Temple's inequality for the Ising model in a tilted field on a star with three arms

The bonds ⟨ij⟩ are 1–2, 1–3, 1–4. With Pauli matrices, H = Σ J ZᵢZⱼ − Σ h Xᵢ − Σ b Zᵢ. Enclose the lowest eigenvalue E₀ for
  (a) J = −1; h = 2; b = 1
  (b) J = −3; h = 4; b = 2
  (c) J = −2; h = 4; b = 1

Bounds on energies and overlaps are rounded outwards (lower ones down, upper ones up). Percentages come from the rounded numbers as printed.

(a) No off-diagonal element is positive, so by Perron–Frobenius some ground state is nonnegative and has every symmetry. Up to the site permutations (2 3 4) and (2 3), the amplitudes (with their weights) are ψ₁ on ↑↑↑↑ (1), ψ₂ on ↓↑↑↑ (1), ψ₃ on ↑↓↑↑ (3), ψ₄ on ↓↓↑↑ (3), ψ₅ on ↑↓↓↑ (3), ψ₆ on ↓↓↓↑ (3), ψ₇ on ↑↓↓↓ (1), ψ₈ on ↓↓↓↓ (1). The weight w counts the configurations that share an amplitude. H is symmetric for the squared norm Σ wψ², and ⟨H⟩ = Σ wψ(Hψ)/Σ wψ². On the amplitudes, H acts as
  (Hψ)₁ = −7ψ₁ − 2ψ₂ − 6ψ₃
  (Hψ)₂ = −2ψ₁ + ψ₂ − 6ψ₄
  (Hψ)₃ = −2ψ₁ − 3ψ₃ − 2ψ₄ − 4ψ₅
  (Hψ)₄ = −2ψ₂ − 2ψ₃ + ψ₄ − 4ψ₆
  (Hψ)₅ = −4ψ₃ + ψ₅ − 2ψ₆ − 2ψ₇
  (Hψ)₆ = −4ψ₄ − 2ψ₅ + ψ₆ − 2ψ₈
  (Hψ)₇ = −6ψ₅ + 5ψ₇ − 2ψ₈
  (Hψ)₈ = −6ψ₆ − 2ψ₇ + ψ₈

Delete row and column 1. What is left maps (3, 4, 3, 3, 3, 2, 3) to (−15, −30, −23, −23, −21, −14, −19), so none of its levels is below the smallest entry-by-entry ratio of the second vector to the first (Barta). By interlacing, the second level of these equations is at least β = −23/3. Then ⟨(H − E₀)(H − β)⟩ ≥ 0 gives E₀ ≥ ⟨H⟩ − σ²/(β − ⟨H⟩), for a state of variance σ² with ⟨H⟩ < β (Temple), while E₀ ≤ ⟨H⟩.

ψ = (4, 1, 2, 1, 1, 0, 0, 0) has Hψ = (−42, −13, −20, −5, −7, −6, −6, 0), and
  ⟨ψ|ψ⟩ = 16 + 1 + 12 + 3 + 3 = 35
  ⟨ψ|Hψ⟩ = −168 − 13 − 120 − 15 − 21 = −337
  ⟨Hψ|Hψ⟩ = 1764 + 169 + 1200 + 75 + 147 + 108 + 36 = 3499
So ⟨H⟩ = −337/35 ≤ −9.6285 and σ² = 3499/35 − (337/35)² ≈ 7.2620. In terms of the three sums, Temple's bound is (β⟨ψ|Hψ⟩ − ⟨Hψ|Hψ⟩)/(β⟨ψ|ψ⟩ − ⟨ψ|Hψ⟩), so E₀ ≥ [−(23/3)·(−337) − 3499]/[−(23/3)·35 + 337] = −1373/103 ≥ −13.3301.

ψ = (16, 4, 7, 3, 3, 2, 1, 1) has Hψ = (−162, −46, −71, −27, −31, −18, −15, −13), and
  ⟨ψ|ψ⟩ = 256 + 16 + 147 + 27 + 27 + 12 + 1 + 1 = 487
  ⟨ψ|Hψ⟩ = −2592 − 184 − 1491 − 243 − 279 − 108 − 15 − 13 = −4925
  ⟨Hψ|Hψ⟩ = 26244 + 2116 + 15123 + 2187 + 2883 + 972 + 225 + 169 = 49919
So ⟨H⟩ = −4925/487 ≤ −10.1129 and σ² = 49919/487 − (4925/487)² ≈ 0.2316. Then E₀ ≥ [−(23/3)·(−4925) − 49919]/[−(23/3)·487 + 4925] ≥ −10.2077. This state's squared overlap with the ground state is at least (β − ⟨H⟩)/(β − E₀) (Eckart), and so by the lower bound at least 0.962.

Hence −10.2077 ≤ E₀ ≤ −10.1129, a gap of 3.0% of the trial energy's depth below the best unsymmetrized configuration (at −7). Numerically (uncertified) E₀ ≈ −10.1329, so the lower bound has 79% of the slack.

(b) Now
  (Hψ)₁ = −17ψ₁ − 4ψ₂ − 12ψ₃
  (Hψ)₂ = −4ψ₁ + 5ψ₂ − 12ψ₄
  (Hψ)₃ = −4ψ₁ − 7ψ₃ − 4ψ₄ − 8ψ₅
  (Hψ)₄ = −4ψ₂ − 4ψ₃ + 3ψ₄ − 8ψ₆
  (Hψ)₅ = −8ψ₃ + 3ψ₅ − 4ψ₆ − 4ψ₇
  (Hψ)₆ = −8ψ₄ − 4ψ₅ + ψ₆ − 4ψ₈
  (Hψ)₇ = −12ψ₅ + 13ψ₇ − 4ψ₈
  (Hψ)₈ = −12ψ₆ − 4ψ₇ − ψ₈

Delete row and column 1. What is left maps (2, 4, 3, 3, 3, 2, 3) to (−26, −64, −39, −43, −45, −22, −47), so β = −16.

ψ = (4, 1, 1, 0, 0, 0, 0, 0) has Hψ = (−84, −11, −23, −8, −8, 0, 0, 0), and
  ⟨ψ|ψ⟩ = 16 + 1 + 3 = 20
  ⟨ψ|Hψ⟩ = −336 − 11 − 69 = −416
  ⟨Hψ|Hψ⟩ = 7056 + 121 + 1587 + 192 + 192 = 9148
So ⟨H⟩ = −416/20 = −104/5 = −20.8 and σ² = 9148/20 − (416/20)² = 24.76. Then E₀ ≥ [−16·(−416) − 9148]/[−16·20 + 416] = −623/24 ≥ −25.9584.

ψ = (16, 3, 6, 2, 2, 1, 1, 1) has Hψ = (−356, −73, −130, −38, −50, −27, −15, −17), and
  ⟨ψ|ψ⟩ = 256 + 9 + 108 + 12 + 12 + 3 + 1 + 1 = 402
  ⟨ψ|Hψ⟩ = −5696 − 219 − 2340 − 228 − 300 − 81 − 15 − 17 = −8896
  ⟨Hψ|Hψ⟩ = 126736 + 5329 + 50700 + 4332 + 7500 + 2187 + 225 + 289 = 197298
So ⟨H⟩ = −8896/402 = −4448/201 ≤ −22.1293 and σ² = 197298/402 − (8896/402)² ≈ 1.0828. Then E₀ ≥ [−16·(−8896) − 197298]/[−16·402 + 8896] ≥ −22.3061. This state's squared overlap with the ground state is at least 0.971.

Hence −22.3061 ≤ E₀ ≤ −22.1293, a gap of 3.4% of the trial energy's depth below the best unsymmetrized configuration (at −17). Numerically E₀ ≈ −22.1628, so the lower bound has 81% of the slack.

(c) Now
  (Hψ)₁ = −10ψ₁ − 4ψ₂ − 12ψ₃
  (Hψ)₂ = −4ψ₁ + 4ψ₂ − 12ψ₄
  (Hψ)₃ = −4ψ₁ − 4ψ₃ − 4ψ₄ − 8ψ₅
  (Hψ)₄ = −4ψ₂ − 4ψ₃ + 2ψ₄ − 8ψ₆
  (Hψ)₅ = −8ψ₃ + 2ψ₅ − 4ψ₆ − 4ψ₇
  (Hψ)₆ = −8ψ₄ − 4ψ₅ − 4ψ₈
  (Hψ)₇ = −12ψ₅ + 8ψ₇ − 4ψ₈
  (Hψ)₈ = −12ψ₆ − 4ψ₇ − 2ψ₈

Delete row and column 3. What is left maps (2, 2, 2, 2, 3, 2, 4) to (−28, −24, −28, −16, −40, −24, −52), so β = −14.

ψ = (4, 1, 2, 1, 1, 1, 1, 1) has Hψ = (−68, −24, −36, −18, −22, −16, −8, −18), and
  ⟨ψ|ψ⟩ = 16 + 1 + 12 + 3 + 3 + 3 + 1 + 1 = 40
  ⟨ψ|Hψ⟩ = −272 − 24 − 216 − 54 − 66 − 48 − 8 − 18 = −706
  ⟨Hψ|Hψ⟩ = 4624 + 576 + 3888 + 972 + 1452 + 768 + 64 + 324 = 12668
So ⟨H⟩ = −706/40 = −17.65 and σ² = 12668/40 − (706/40)² = 5.1775. Then E₀ ≥ [−14·(−706) − 12668]/[−14·40 + 706] = −1392/73 ≥ −19.0685.

ψ = (16, 5, 9, 4, 5, 4, 3, 4) has Hψ = (−288, −92, −156, −80, −90, −68, −52, −68), and
  ⟨ψ|ψ⟩ = 256 + 25 + 243 + 48 + 75 + 48 + 9 + 16 = 720
  ⟨ψ|Hψ⟩ = −4608 − 460 − 4212 − 960 − 1350 − 816 − 156 − 272 = −12834
  ⟨Hψ|Hψ⟩ = 82944 + 8464 + 73008 + 19200 + 24300 + 13872 + 2704 + 4624 = 229116
So ⟨H⟩ = −12834/720 = −17.825 and σ² = 229116/720 − (12834/720)² ≈ 0.4860. Then E₀ ≥ [−14·(−12834) − 229116]/[−14·720 + 12834] = −8240/459 ≥ −17.9521. This state's squared overlap with the ground state is at least 0.967.

Hence −17.9521 ≤ E₀ ≤ −17.825, a gap of 1.6% of the trial energy's depth below the best unsymmetrized configuration (at −10). Numerically E₀ ≈ −17.8496, so the lower bound has 81% of the slack.